Levels of a spiked oscillator, bounded by its classical partition function

In the continuum in three dimensions, H = −∇² + V(r) (ħ = 1, mass ½), with V(r) = r² + 100/r⁶. Bound the lowest level E for ℓ = 0, 1, 2, 4, 5, 7 and 10, from integrals of the Boltzmann factor e^(−tV). Errors, in brackets, are relative to the kinetic energy.

Bounds are rounded outwards (lower ones down, upper ones up). Errors come from the printed numbers, unless stated otherwise.

Dividing out r^ℓ makes each of these levels a ground state in D = 3 + 2ℓ dimensions. There the classical partition function is Z = cJ/t^(D/2), with J = ∫r^(D−1) e^(−tV) dr and c = 2^(1−D)/Γ(D/2). Golden–Thompson gives e^(−tE) ≤ Z for every t (Symanzik's bound). One can instead bound the kinetic energy by the density's entropy (log-Sobolev), and then use Gibbs' variational principle. That raises the bound to E ≥ (D ln(e/2) − ln Z)/t, which is exact for an oscillator. For comparison, Hardy's inequality gives E ≥ min[V + 0.25(D − 2)²/r²]. From above, ψ = e^(−tV/2) has the energy ⟨V⟩ + 0.25t²⟨V′²⟩, where V′ = 2r − 600/r⁷. Integrals are enclosed in interval arithmetic, and errors are measured from the middle of a validated node count's interval.

For ℓ = 0, D = 3, c = 1/(2√π) and 8.413 < E < 8.414, with a kinetic energy near 1.45.
- Hardy's inequality gives the minimum of V + 0.25/r², at r ≈ 2.0, so E ≥ 5.6 (194%).
- Symanzik, at t = 2.5: J ≈ 1.656×10⁻⁶ and ln Z ≈ −15.951, so E ≥ 6.38 (140%).
- Log-Sobolev, at t = 1.6: J ≈ 0.0003156, so tE is at least about 0.921 + 10.032, and E ≥ 6.84 (109%). Numerically, Gibbs' step causes 34% of the unrounded error.
- The trial state, at t = 0.49: ⟨V⟩ ≈ 7.084 and ⟨V′²⟩ ≈ 28.681, so E ≤ 8.81 (27%).

The log-Sobolev bound in the other sectors:
ℓ | c | t | J | ln Z | lower
1 | 1/(12√π) | 1.5 | 0.002690 | −9.989 | 7.68 (63%)
2 | 1/(120√π) | 1.3 | 0.04607 | −9.356 | 8.84 (30%)
4 | 1/(30240√π) | 1.1 | 5.742 | −9.666 | 11.85 (6.2%)
5 | 1/(665280√π) | 1.1 | 38.11 | −10.959 | 13.58 (2.7%)
7 | 1/(518918400√π) | 1.04 | 3689.1 | −12.7599 | 17.284 (0.47%)
10 | 1/(28158588057600√π) | 1.01 | 4745120 | −16.28304 | 23.1095 (0.040%)

The other two lower bounds, the trial state's upper bound, and the true level with its uncertified kinetic energy:
ℓ | Hardy | Symanzik | trial state | E between | ⟨T⟩
1 | 6.08 (151%) | 6.86 (108%) | 9.26 (24%) | 8.821 and 8.822 | 1.82
2 | 6.98 (104%) | 7.56 (81%) | 10.06 (18%) | 9.611 and 9.612 | 2.53
4 | 9.78 (51%) | 9.44 (59%) | 12.47 (7.3%) | 12.133 and 12.134 | 4.59
5 | 11.49 (39%) | 10.57 (55%) | 13.98 (4.2%) | 13.736 and 13.737 | 5.77
7 | 15.22 (26%) | 13.07 (53%) | 17.422 (1.2%) | 17.3221 and 17.3222 | 8.09
10 | 21.0 (19%) | 17.1 (53%) | 23.132 (0.16%) | 23.11398 and 23.11399 | 11.3

Hardy beats Symanzik for ℓ = 4, 5, 7 and 10, but never beats log-Sobolev here.